Sharing out the kinetic energy in Li₄HeH¹⁴⁺ as a piece of the face-centred cubic lattice

Nuclei 1–6, of charges 3, 3, 3, 3, 2, 1, are fixed at (0,1,0), (0,1,2), (1,0,0), (1,0,2), (1,1,1) and (2,2,1), in units of 0.8/√2. An electron in ℝ³, at distances r₁, …, r₆ from them, has H = −½Δ − 3/r₁ − 3/r₂ − 3/r₃ − 3/r₄ − 2/r₅ − 1/r₆ in atomic units. How well do fragments of fewer than 6 nuclei bound its ground energy E from below?

Bounds are rounded outwards (lower ones down, upper ones up). Gaps, and the percentages of them closed, come from the printed bounds.

The point group C₂v makes the sites within {1–4} equivalent. The distances are
site | to 1 | to 2 | to 3 | to 4 | to 5 | to 6
1 | 0 | 1.13 | 0.8 | 1.39 | 0.8 | 1.39
5 | 0.8 | 0.8 | 0.8 | 0.8 | 0 | 0.8
6 | 1.39 | 1.39 | 1.39 | 1.39 | 0.8 | 0

If H is an average of Hamiltonians with charges on fewer sites, E is at least the average of their ground energies, since H's ground state is a trial state for each of these fragments. If each fragment's weight is shared among its images under C₂v, it's enough to match the total charges 12 on {1–4}, 2 on {5} and 1 on {6}. Single atoms do best with charge 15 each and the weights 4/5, 2/15 and 1/15, which gives E ≥ −112.5. For more sites, a search with linear programs picks weights, and charges in steps of 1. Beyond pairs it skips some sets of sites, favouring the most spread out. Pairs are certified in spheroidal coordinates, larger fragments by Birman–Schwinger.

With nearest-neighbour pairs:
−½Δ − 7/r₁ − 7/r₃ (sites 0.8 apart) ≥ −34.04, weight 3/14
−½Δ − 8/r₁ − 8/r₃ ≥ −42.57, weight 1/2
−½Δ − 7/r₁ − 7/r₅ (sites 0.8 apart) ≥ −34.04, weight 1/7
−½Δ − 7/r₅ − 7/r₆ (sites 0.8 apart) ≥ −34.04, weight 1/7
The charges add up: (3/14)(14) + (1/2)(16) + (1/7)(7) = 12 on {1–4}; (1/7)(7) + (1/7)(7) = 2 on {5}; (1/7)(7) = 1 on {6}. So E ≥ −(3/14)(34.04) − (1/2)(42.57) − (1/7)(34.04) − (1/7)(34.04) ≥ −38.31.

With all pairs:
−½Δ − 7/r₁ − 7/r₄ (sites 1.39 apart) ≥ −29.59, weight 1/2
−½Δ − 8/r₁ − 8/r₄ ≥ −37.80, weight 1/4
−½Δ − 8/r₁ − 8/r₅ (sites 0.8 apart) ≥ −42.57, weight 1/8
−½Δ − 8/r₅ − 8/r₆ (sites 0.8 apart) ≥ −42.57, weight 1/8
The charges add up: (1/2)(14) + (1/4)(16) + (1/8)(8) = 12 on {1–4}; (1/8)(8) + (1/8)(8) = 2 on {5}; (1/8)(8) = 1 on {6}. So E ≥ −(1/2)(29.59) − (1/4)(37.80) − (1/8)(42.57) − (1/8)(42.57) ≥ −34.89.

With triples:
−½Δ − 5/r₁ − 5/r₂ − 5/r₃ (sites 1.13, 0.8, 1.39 apart) ≥ −24.18, weight 22/65
−½Δ − 5/r₁ − 5/r₄ − 4/r₅ (sites 1.39, 0.8, 0.8 apart) ≥ −22.42, weight 4/13
−½Δ − 6/r₁ − 6/r₄ − 5/r₅ ≥ −29.68, weight 2/13
−½Δ − 5/r₁ − 5/r₄ − 5/r₆ (sites 1.39, 1.39, 1.39 apart) ≥ −20.17, weight 1/5
The charges add up: (22/65)(15) + (4/13)(10) + (2/13)(12) + (1/5)(10) = 12 on {1–4}; (4/13)(4) + (2/13)(5) = 2 on {5}; (1/5)(5) = 1 on {6}. So E ≥ −(22/65)(24.18) − (4/13)(22.42) − (2/13)(29.68) − (1/5)(20.17) ≥ −23.69.

With quadruples:
−½Δ − 4/r₁ − 4/r₂ − 4/r₃ − 4/r₄ (sites 1.13, 0.8, 1.39, 1.39, 0.8, 1.13 apart) ≥ −21.38, weight 10/21
−½Δ − 4/r₁ − 4/r₄ − 3/r₅ − 3/r₆ (sites 1.39, 0.8, 1.39, 0.8, 1.39, 0.8 apart) ≥ −18.88, weight 2/21
−½Δ − 4/r₁ − 4/r₄ − 4/r₅ − 1/r₆ ≥ −19.79, weight 1/3
−½Δ − 5/r₁ − 5/r₄ − 4/r₅ − 4/r₆ ≥ −26.33, weight 2/21
The charges add up: (10/21)(16) + (2/21)(8) + (1/3)(8) + (2/21)(10) = 12 on {1–4}; (2/21)(3) + (1/3)(4) + (2/21)(4) = 2 on {5}; (2/21)(3) + (1/3)(1) + (2/21)(4) = 1 on {6}. So E ≥ −(10/21)(21.38) − (2/21)(18.88) − (1/3)(19.79) − (2/21)(26.33) ≥ −21.09.

All 6 nuclei together, with 12 Sturmian shells each, give −19.131 ≤ E ≤ −19.089 in 2.2 s. Gaps are measured from −19.089.
fragments | site sets tried | lower | gap/(−E) | previous gap closed | added time
atoms | 3 | −112.5 | 489% | – | –
nearest-neighbour pairs | 3 | −38.31 | 101% | 79% | 60 ms
all pairs | 6 | −34.89 | 83% | 18% | 0.1 s
triples | 7 | −23.69 | 24% | 71% | 12 s
quadruples | 5 | −21.09 | 10% | 57% | 15 s

By weight, the chosen pairs are 1.24 apart, against 1.08 over all 15 pairs. Searching again without one pair and its equivalents takes −34.89 to −37.61 for {1,5}, −35.67 for {1,4} and −34.89 for {5,6}. The pair bound lets each fragment choose its own state, with these uncertified moments:
state | ⟨−½Δ⟩ | ⟨1/r⟩ at 1–4 | ⟨1/r⟩ at 5 | ⟨1/r⟩ at 6
{1,4}, charges 7, 7 | 24.3 | 3.85 | – | –
{1,4}, charges 8, 8 | 31.9 | 4.36 | – | –
{1,5}, charges 8, 8 | 29.8 | 4.52 | 4.52 | –
{5,6}, charges 8, 8 | 29.8 | – | 4.52 | 4.52
all 6 | 4.1 | 1.51 | 2.09 | 0.886
On average they pay 27.6 of kinetic energy for 62.5 of attraction, where the real state pays 4.1 for 23.2.

The nuclei repel by at least 92.56, so the −38.31 from nearest-neighbour pairs, unlike the atoms' bound, puts this geometry above −4.5, the energy of Li²⁺ and 5 distant bare nuclei.